Delsarte–Yudin and Cohn–Woo three-point bounds for 57 particles on the sphere S⁸ with the Coulomb repulsion 1/r

N = 57 classical particles lie on the unit sphere in ℝ⁹, and r is the chord between two. The energy E sums 1/r over all 1596 pairs, and E₀ is its minimum.

Bounds are rounded outwards (lower ones down, upper ones up). The percentages that pairs and triples leave or close come from the printed bounds.

With t = x·y = 1 − r²/2, a pair has f(t) = 1/(2 − 2t)^(1/2). The zonal polynomials of S⁸ are P₁ = t, P₂ = (9t² − 1)/8, P₃ = (11t³ − 3t)/8, P₄ = (143t⁴ − 66t² + 3)/80, P₅ = (39t⁵ − 26t³ + 3t)/16, … By the addition theorem, each structure factor S_k = 1 + (2/57) Σ_pairs P_k(t) is a sum of squares. For h = Σ c_k P_k,
E = 1624.5 c₀ − 28.5 h(1) + Σ_pairs (f − h) + 28.5 Σ_(k≥1) c_k S_k,
so E₀ ≥ 1624.5 c₀ − 28.5 h(1) if h ≤ f and c₁, c₂, … ≥ 0.

Where should h touch f? The uniform moments are ⟨t^j⟩ = 0, 1/9, 0, 1/33, 0, … If S₁ to S_m vanished, a particle's 56 partners would have Σ t^j = 57⟨t^j⟩ − 1 = −1, 16/3, −1, 8/11, −1, … up to j = m. Rule m, the Gauss or Radau quadrature for these sums, puts w partners at each root t of a polynomial. As f's derivatives are nonnegative, its Hermite interpolant there is an h ≤ f. Each has c_k ≥ 0, and proves E₀ ≥ 28.5 Σ w f. The last column is the rule's own 1 + Σ w P_(m+1)(t), which no real configuration can make negative. All entries are calculated from the unrounded t and w.
m | polynomial | t (w) | f(t) | lower bound | S_(m+1)
1 | 56t + 1 | −0.018 (56) | 0.7009 | 1118.5 | −6.0
2 | (t + 1)(165t − 13) | −1 (5.02), 0.079 (50.98) | 0.5000, 0.7367 | 1141.9 | −5.5
3 | 141t² + 24t − 13 | −0.400 (22.03), 0.230 (33.97) | 0.5975, 0.8059 | 1155.435 | −0.12
4 | (t + 1)(143t² + 22t − 13) | −1 (0.12), −0.388 (22.45), 0.234 (33.43) | 0.5000, 0.6002, 0.8081 | 1155.601 | 1.7
At m = 5, 11t³ + 132t² + 21t − 12 has a root outside (−1, 1). Rule 4 has S₆ = 1.8, S₇ = 0.36, S₈ = 0.80, S₉ = 1.1, S₁₀ = 1.2, and nothing negative up to k = 18, so by duality those degrees add nothing.

For an explicit h of degree 4, round the nodes to −1, −0.4, −0.4, 0.2, 0.2 (doubled where h is tangent). Calculated unrounded and shown to 6 decimals, f's divided differences are
order 0: 0.5, 0.597614, 0.597614, 0.790569, 0.790569
order 1: 0.162691, 0.213434, 0.321592, 0.494106
order 2: 0.084572, 0.180264, 0.287523
order 3: 0.079743, 0.178766
order 4: 0.082519
h = 0.5 + 0.162691(t + 1) + 0.084572(t + 1)(t + 0.4) + 0.079743(t + 1)(t + 0.4)² + 0.082519(t + 1)(t + 0.4)²(t − 0.2)
= 0.706638 + 0.355004t + 0.277621t² + 0.211774t³ + 0.082519t⁴
= 0.739985 + 0.412761 P₁ + 0.280628 P₂ + 0.154017 P₃ + 0.046165 P₄.
Here f − h = (t + 1)(t + 0.4)²(t − 0.2)² f⁽⁵⁾(ξ)/120 ≥ 0, h(1) = 1.633556 and E₀ ≥ 1155.54.

Could real particles follow rule 4? Call its shells A, B, C. The polynomials ℓ_a = Σ ℓ_ak P_k that are 1 on shell a and 0 on the others are 0.0267 + 0.2037 P₁ + 1.177 P₂, 0.3233 − 2.0108 P₁ − 2.3342 P₂, 0.6499 + 1.8071 P₁ + 1.1572 P₂. Sums of their products would be uniform averages, so a pair in shell c, at t, would carry 57 Σ ℓ_ak ℓ_bk P_k(t)/n_k − ℓ_a(1)δ_bc − ℓ_b(1)δ_ac triangles with the other sides a and b, where n_k = 1, 9, 44 counts harmonics. The table uses the unrounded t and ℓ, and takes each triangle on one of its sides.
ab on c | Gram determinant | count
AA on A | −4 | −1.242
AB on A | −1.927 | 3.55
AC on A | −0.586 | −3.19
BB on A | −0.602 | −12.591
BC on A | −0.024 | 31.493
CC on A | −0.219 | 5.127
BB on B | 0.431 | 4.378
BC on B | 0.714 | 17.14
CC on B | 0.697 | 16.126
CC on C | 0.861 | 21.582
The count is negative for AA on A, AC on A and BB on A. The count is positive, although a negative determinant forbids the triangle, for AB on A, BC on A and CC on A.

For three distinct particles x, y, z let u = x·y, v = x·z, p = y·z − uv and q = (1 − u²)(1 − v²). The zonal polynomials of the azimuths about x become Q₀ = 1, Q₁ = p, Q₂ = (8p² − q)/7, Q₃ = (10p³ − 3pq)/7, Q₄ = (40p⁴ − 20p²q + q²)/21, Q₅ = (56p⁵ − 40p³q + 5pq²)/21, … Averaged over triples, M_k[i, j] = 55⟨u^i v^j Q_k⟩ + ⟨u^(i+j) (1 − u²)^k⟩ is positive semidefinite, by the same addition theorem, and the Gram determinant requires q ≥ p². A semidefinite program adds this up to total degree D, and interval arithmetic verifies its bound.
D | moments | nearest shells t (w) with w > 0.06, uncertified | lower bound | seconds
8 | 40 | −1 (0.1), −0.82 (0.1), −0.39 (22.4), 0.23 (33.4) | 1155.629 | 0.4
10 | 66 | −0.77 (0.4), −0.39 (21.4), −0.18 (1.2), 0.24 (33) | 1155.657 | 0.8
12 | 101 | −0.47 (8.4), −0.33 (14.3), 0.06 (1.4), 0.24 (31.9) | 1155.684 | 2.1
14 | 146 | −0.49 (5.1), −0.37 (14.5), −0.24 (3.3), 0.2 (12.8), 0.26 (20.2) | 1155.691 | 5.7
16 | 203 | …, −0.42 (9.8), −0.3 (9.6), 0.19 (7.9), 0.25 (25), 0.38 (0.1) | 1155.692 | 19

The best of 1000 numerical descents has, numerically, 9 kinds of site, with t from −0.593 to 0.425. Its verified energy gives 1155.692 ≤ E₀ ≤ 1156.297. Random positions average 1190.49, so the correlation energy (the amount that the upper bound saves) is 34.19. Pairs alone leave 2.0% of the correlation energy. Triples close 4.0% of that at D = 8, 8.0% at D = 10, 11.9% at D = 12, 12.9% at D = 14 and 13.1% at D = 16, leaving 1.8%.

At D = 10 the gain over pairs (uncertified) falls to 83% without M₀, 16% without M₁, 35% without M₂ and 35% without M₃. It stays above 95% without any one of q ≥ p², M₄ and M₅. At D = 16, S₁ to S₆ are 0, 0, 0, 0.0055, 1.8, 1.6 in the relaxed optimum (where 0 means under 10⁻⁴) and 6.5×10⁻⁸, 0.00054, 0.014, 0.16, 1.8, 1.4 in the trial. On the trial, the certificate's slack comes from M₃ (40%), penalized triangles (23%), M₂ (22%), M₄ (7%), M₁ (6%) and smaller terms (2%). No pair's slack can exceed the gap, so interval bounds on it show that a ground state has every r ≥ 0.25.